Effective mass along ∇z from the ground state's density, in a hexagonal lattice with space group P6

In the infinite continuum, H = −∇² + (∇²√ρ)/√ρ has ground state √ρ, where

ρ = 1 + 0.4 C₁ + 0.3 C₂ + 0.15 C₃
C₁ = sin z
C₂ = [cos x + cos y + cos(x − y)] cos z
C₃ = cos(3x − y) + cos(2x − 3y) + cos(x + 2y)

The coordinates are the phases of the reciprocal basis vectors, in which ∇² = ∂x² + ∂x∂y + ∂y² + 1.5∂z². For small k along ∇z the lowest band is φ|k|². Bound φ = m/m*, which is also a mean-field condensate's superfluid fraction at this density.

Bounds are rounded outwards (lower ones down, upper ones up). Percentages come from the printed numbers.

For periodic u, the state √ρ exp(iκ(z + u)) has energy κ²J, where J = ⟨ρ|∇(z + u)|²⟩ is a mean over the cell. The best u is exact to order κ², so φ = min J/1.5. Subdividing the cell proves 0.12 ≤ ρ ≤ 2.44, so φ ≥ 0.12. By Cauchy–Schwarz, any conserved current also gives a lower bound. A uniform one gives φ ≥ 1/⟨1/ρ⟩ ≥ 0.75, and straight streamlines (Leggett) the mean of each line's harmonic mean, φ ≥ 0.82. At fixed z, ρ averages to 1 + 0.4 sin z, so the best u(z) gives the harmonic mean of that, φ ≤ 0.92.

Any u has a residual r = ∇·ρ∇(z + u), and correcting it would lower J by exactly ⟨r (−∇·ρ∇)⁻¹ r⟩. Replacing ρ there by its extremes puts the minimum between J − R/0.12 and J − R/2.44, where R = ⟨r (−∇²)⁻¹ r⟩. These 14 waves are needed, with −∇²f = tf:

wave | t | mean square
f₁ = cos z | 1.5 | 1/2
f₂ = [cos x + cos y + cos(x − y)] sin z | 2.5 | 3/4
f₃ = cos x + cos y + cos(x − y) | 1 | 3/2
f₄ = [cos 2x + cos 2y + cos(2x − 2y)] sin z | 5.5 | 3/4
f₅ = sin 2z | 6 | 1/2
f₆ = [cos x + cos y + cos(x − y)] cos 2z | 7 | 3/4
f₇ = [cos x + cos y + cos(x − y)] sin 2z | 7 | 3/4
f₈ = [cos(3x − y) + cos(2x − 3y) + cos(x + 2y)] cos z | 8.5 | 3/4
f₉ = [cos(3x − 2y) + cos(2x + y) + cos(x − 3y)] sin z | 8.5 | 3/4
f₁₀ = [cos(2x − y) + cos(x − 2y) + cos(x + y)] sin 2z | 9 | 3/4
f₁₁ = [cos 2x + cos 2y + cos(2x − 2y)] sin 2z | 10 | 3/4
f₁₂ = [cos 3x + cos 3y + cos(3x − 3y)] sin z | 10.5 | 3/4
f₁₃ = [cos(4x − 2y) + cos(2x − 4y) + cos(2x + 2y)] sin z | 13.5 | 3/4
f₁₄ = [cos(4x − y) + cos(3x − 4y) + cos(x + 3y)] sin z | 14.5 | 3/4

∇z·∇C₁ = 1.5 f₁, ∇z·∇C₂ = −1.5 f₂ and ∇z·∇C₃ = 0. So u = 0 has r = 0.6 f₁ − 0.45 f₂ and R = 0.6²×(1/2)/1.5 + 0.45²×(3/4)/2.5 ≈ 0.1808, giving −0.01 ≤ φ ≤ 0.96, which gains nothing from below. Next vary u in f₁ and f₂.

−∇·(C₁∇f₁) = (3/2) f₅
−∇·(C₂∇f₁) = (3/2) f₆
−∇·(C₃∇f₁) = (3/2) f₈
−∇·(C₁∇f₂) = (1/2) f₃ − 2 f₆
−∇·(C₂∇f₂) = (9/4) f₅ + (7/4) f₇ + (9/4) f₁₀ + (5/4) f₁₁
−∇·(C₃∇f₂) = (1/4) f₄ + f₉ + (3/2) f₁₂ + (9/4) f₁₃ + (5/2) f₁₄

With coefficients c₁ and c₂, J = 1.5 − 0.6 c₁ + 0.675 c₂ + 0.75 c₁² + 1.875 c₂². Near its minimum, u = 0.4 f₁ − 0.18 f₂ has J ≈ 1.3193 and
r = 0.036 f₃ + 0.00675 f₄ − 0.1185 f₅ − 0.324 f₆ + 0.0945 f₇ − 0.09 f₈ + 0.027 f₉ + 0.1215 f₁₀ + 0.0675 f₁₁ + 0.0405 f₁₂ + 0.06075 f₁₃ + 0.0675 f₁₄.
Then R ≈ 0.01823 (its largest parts being 62% from f₆, 11% from f₃ and 6.7% from f₁₀), so 0.778 ≤ φ ≤ 0.875. The best u has the symmetry of ∇z·∇ρ, and all such waves up to a cutoff give:

symmetrized waves in u | J/1.5 ≤ | φ ≥ | φ ≤ | width/(1 − φ) | time
5 with t ≤ 2.5 | 0.879 | 0.784 | 0.874 | 66% | 5 ms
13 with t ≤ 6 | 0.878 | 0.790 | 0.874 | 61% | 1 ms
35 with t ≤ 13 | 0.867 | 0.849 | 0.866 | 12% | 1 ms
80 with t ≤ 22.5 | 0.8639 | 0.8603 | 0.8637 | 2.5% | 8 ms
181 with t ≤ 40.5 | 0.86326 | 0.86269 | 0.86323 | 0.39% | 26 ms
402 with t ≤ 70.5 | 0.863154 | 0.863070 | 0.863150 | 0.058% | 25 ms

So 1.15854 ≤ m*/m ≤ 1.15866. Second order in ρ − 1 gives 1 − 0.1808/1.5, which is provably too high, by about 12% of 1 − φ. Along ∇x, φ lies in [0.964, 0.966], so that direction is lighter.

Changing the modulation gives:

ρ | second order | certified φ
1 + 0.2 C₁ + 0.15 C₂ + 0.075 C₃ | 0.970 | [0.969, 0.970]
1 + 0.3 C₂ + 0.15 C₃ | 0.960 | [0.955, 0.956]
1 + 0.4 C₁ + 0.15 C₃ | 0.920 | [0.915, 0.916]